Ground-space overlaps and the gap of a qutrit chain with a matrix-product ground state

On an infinite chain with the states |0⟩, |1⟩, |2⟩, Ω has amplitudes ⋯A(s₁)A(s₂)⋯, where
A(0) = [[1,−1], [0,1]]
A(1) = [[1,1], [−1,1]]
A(2) = [[1,1], [−1,−1]]
In H = Σhᵢ, each h projects 2 adjacent sites on the kernel of their density matrix in Ω. Bound the bulk gap Δ.

All bounds are rounded outwards (lower ones down, upper ones up). Percentages come from the printed bounds.

The entries of A(s₁)A(s₂) give the 2-site states that occur in Ω:
(1,1): |00⟩ + 2|01⟩ + 2|02⟩ + |10⟩ + |20⟩
(1,2): −2|00⟩ + 2|02⟩ + 2|11⟩ + 2|21⟩
(2,1): −|01⟩ − |02⟩ − |10⟩ − 2|11⟩ − 2|12⟩ − |20⟩
(2,2): |00⟩ + |01⟩ − |02⟩ + 2|10⟩ − 2|12⟩ − 2|21⟩
They span 4 of 9 dimensions. Products of length 2 span all 2×2 matrices and 3 sites have exactly 4 zero-energy states. So on any longer stretch those differ only by their end indices, and Ω is the infinite chain's only one.

Lower bounds. Let εₘ be the least nonzero level of m consecutive terms with open ends. Terms more than 1 apart commute, so their products are ≥ 0, and ‖h‖ ≤ 1. Squaring the block and adding its translates, as Knabe did, then gives Δ ≥ (mεₘ − 1)/(m − 1), which no length below makes positive. Gosset and Mozgunov's weights j(m + 1 − j) on the terms give (35/32)(ε₅ − 1/7) at m = 5. A semidefinite program also finds a γ for which H² − γH splits into positive m-term pieces and positive distant products, so Δ ≥ γ.
m | largest matrix | εₘ ≥ | Gosset–Mozgunov | unknowns in the program | γ | seconds
2 | 26 | 0.3670 | none | 11 | fails (≈ −0.11) | 0.02
3 | 80 | 0.2794 | none | 254 | 0.0876 | 0.2
4 | 242 | 0.2151 | 0.0179 | 2927 | 0.0907 | 9.6
5 | 728 | 0.1805 | 0.0411 | – | not run | 0.6

The transfer map E(X) = ΣA(s)XA(s)ᵀ is [[3,1,1,3], [−2,1,−2,−1], [−2,−2,1,−1], [2,0,0,3]] on X₁₁,X₁₂,X₂₁,X₂₂. From (x − 3)(x − 5)(x² + 1) = 0 its top eigenvalue is λ = 5, with left eigenvector L = [[6,1], [1,8]] and right R = [[2,−1], [−1,2]]. The next in modulus is 3, so the correlation length is 1.96.

Inner products of n-site ground states are entries of Eⁿ:
E²: [[11,2,2,16], [−6,3,−6,−8], [−6,−6,3,−8], [12,2,2,15]]
E³: [[57,9,9,77], [−28,9,−18,−39], [−28,−18,9,−39], [58,10,10,77]]
E⁴: [[289,48,48,384], [−144,17,−64,−192], [−144,−64,17,−192], [288,48,48,385]]
E⁵: [[1443,241,241,1923], [−722,1,−242,−961], [−722,−242,1,−961], [1442,240,240,1923]]
They fix δ = ‖G_XY G_YZ − G_XYZ‖, where G projects on the zero-energy states of adjacent stretches X, Y, Z. Following Fannes, Nachtergaele and Werner, cover the chain by blocks XY of m terms, s = |X| = |Z| sites apart. Each is at least εₘ(1 − G), and those projectors add up to an operator with gap at least 1 − 2δ. Averaging over the s placements gives Δ ≥ (s/m)εₘ(1 − 2δ):
2+1+2 sites: δ ≤ 0.61, no bound
2+2+2 sites: δ ≤ 0.362, Δ ≥ (2/3)·0.2794·0.276 ≥ 0.0514
3+2+3 sites: δ ≤ 0.388, Δ ≥ (3/4)·0.2151·0.224 ≥ 0.0361
3+3+3 sites: δ ≤ 0.228, Δ ≥ (3/5)·0.1805·0.544 ≥ 0.0589
Nachtergaele's martingale method instead sorts an excitation by the leftmost site Z at which it leaves the ground space. If YZ has n sites and m terms, X is infinite and δ√n < 1, then Δ ≥ εₘ(1 − δ√n)²/m:
∞+2+1 sites: δ ≤ 0.34, δ√3 ≤ 0.589, Δ ≥ 0.3670·0.411²/2 ≥ 0.0309
∞+3+1 sites: δ ≤ 0.196, δ√4 ≤ 0.392, Δ ≥ 0.2794·0.608²/3 ≥ 0.0344
∞+4+1 sites: δ ≤ 0.114, δ√5 ≤ 0.255, Δ ≥ 0.2151·0.745²/4 ≥ 0.0298
∞+5+1 sites: δ ≤ 0.0682, δ√6 ≤ 0.168, Δ ≥ 0.1805·0.832²/5 ≥ 0.0249

One site has density matrix [[46,19,−7], [19,60,10], [−7,10,24]]/130. A single mode Σₓe^(ikx)(Oₓ − ⟨O⟩)Ω is orthogonal to Ω, so Δ is at most its energy f/S, where f and S are the Fourier sums over all x of ⟨O₀†HOₓ⟩ and of the connected Cₓ = ⟨O₀†Oₓ⟩. Cₓ and S come from unrounded values:
O | ⟨O⟩ | C₀, C₁, C₂ | f | k | S | Δ ≤
|0⟩⟨0| | 23/65 | 966/4225, 56/4225, 0.00833 | 0.314 + 0.00835 cos k | 0 | 0.270 | 1.20
|0⟩⟨1| | 19/130 | 0.440, 0.109, 0.0525 | 0.5139 + 0.05867 cos k | 0 | 0.9483 | 0.604
|0⟩⟨2| | −7/130 | 0.182, 0.0233, 0.0119 | 0.2316 − 0.01488 cos k | 0 | 0.2744 | 0.790
|1⟩⟨0| | 19/130 | 0.332, 0.109, 0.0525 | 0.222 − 0.0133 cos k | 0 | 0.841 | 0.249
|1⟩⟨1| | 6/13 | 42/169, −24/845, −16/4225 | 0.303 − 0.0758 cos k | π/2 | 10/39 | 1.19
|1⟩⟨2| | 1/13 | 151/845, 157/4225, 0.0101 | 0.1734 + 0.001944 cos k | 0 | 0.3110 | 0.564
|2⟩⟨0| | −7/130 | 0.351, 0.0233, 0.0119 | 0.4009 − 0.08321 cos k | 0 | 0.4436 | 0.717
|2⟩⟨1| | 1/13 | 77/169, 157/4225, 0.0101 | 0.585 − 0.0128 cos k | 0 | 0.588 | 0.974
|2⟩⟨2| | 12/65 | 636/4225, −144/4225, 12/4225 | 0.1608 − 0.05227 cos k | π | 72/325 | 0.962
Optimizing a plane wave of one tensor that replaces the A's on 1, 2, 3, 4, 5 sites (8, 24, 72, 216, 648 parameters, 3 s) gives Δ ≤ 0.0948, 0.0919, 0.0918, 0.0918, 0.0918 at k = 0.

So 0.0907 ≤ Δ ≤ 0.0918, a width of 1.2% of the upper bound. Overlapping blocks reach 64% of the upper bound, and the martingale method 37%.